Proving the ground-state spin of a seven-site cluster with 11 bonds as a site energy varies

The seven sites have one orbital each, and the 11 bonds are 1–2–3–4–5, 1–4, 2–4, 2–5, 2–6, 2–7, 4–6 and 4–7. The Hamiltonian is H = −t Σ hᵢⱼ + U Σ nᵢ↑nᵢ↓, where hᵢⱼ = Σσ (c†ᵢσ cⱼσ + h.c.) hops along a bond. Here t = 1 and U = 12, so energies are in units of t.

Let H(λ) be this Hamiltonian with the energy of sites 1, 3 and 5 lowered by λ. E(S) is the finite model's lowest energy with five electrons and total spin S. Which spin is lowest at each point of 0.5 ≤ λ ≤ 2?

Lower bounds are rounded down, intervals where the spin is proved are rounded inwards, and those that contain a crossing outwards. Percentages come from the printed intervals.

Values on a grid prove nothing in between, but each E is a minimum of functions linear in λ, and so is concave. It therefore lies above the chord through any two lower bounds, between their points, and below the straight line ⟨H(λ)⟩ of any one trial state, whose slope is that state's occupation of the shifted sites, with a minus sign. The lower bounds below come from verified Cholesky factorizations (the numbers of multiplets are 490 for S = 1/2 and 224 for S = 3/2; 0.2 s in all), and the lines from the lowest state at each point, rounded upwards.

λ | E(1/2) ≥ | line above E(1/2) | E(3/2) ≥ | line above E(3/2) | other spins ≥
0.5 | −6.6820 | −5.4056 − 2.5525λ | −6.5900 | −5.1977 − 2.7843λ | −5.0438
1.12 | −8.3346 | −5.264 − 2.7414λ | −8.3335 | −5.1554 − 2.8374λ | −6.7469
1.2 | −8.5545 | −5.2477 − 2.7555λ | −8.5607 | −5.1485 − 2.8433λ | −6.9693
2 | −10.8036 | −5.0897 − 2.8569λ | −10.8564 | −5.0699 − 2.8932λ | −9.2217

The lines above E(3/2) from λ = 1.2 and 2 meet at λ ≈ 1.57515, at a height of −9.6271. The nearest rival chord, under E(1/2), is at −9.6092 there and clears both ends too, so S = 3/2 on that whole interval. Between λ = 1.2 and 1.12, the chord under E(1/2) minus the line −5.1485 − 2.8433λ above E(3/2) goes from 0.00596 to −0.001604, which gives S = 3/2 from 1.2 down to 1.137. The points were chosen one at a time, each near the middle of a long stretch that was still open. Using every interval's chords and the lines from its two ends, they decide this much:

point added | proved | share of the range left open
0.5 and 2 | S = 1/2 on (0.5, 0.81); S = 3/2 on (1.64, 2) | 55%
1.2 | S = 1/2 on (0.5, 1.09); S = 3/2 on (1.17, 2) | 5.3%
1.12 | S = 1/2 on (0.5, 1.128); S = 3/2 on (1.135, 2) | 0.47%

The doublet and the quartet cross somewhere in 1.128 ≤ λ ≤ 1.135. At λ = 1.12 their lines' slopes are −2.7414 and −2.8374, so raising λ favours the quartet.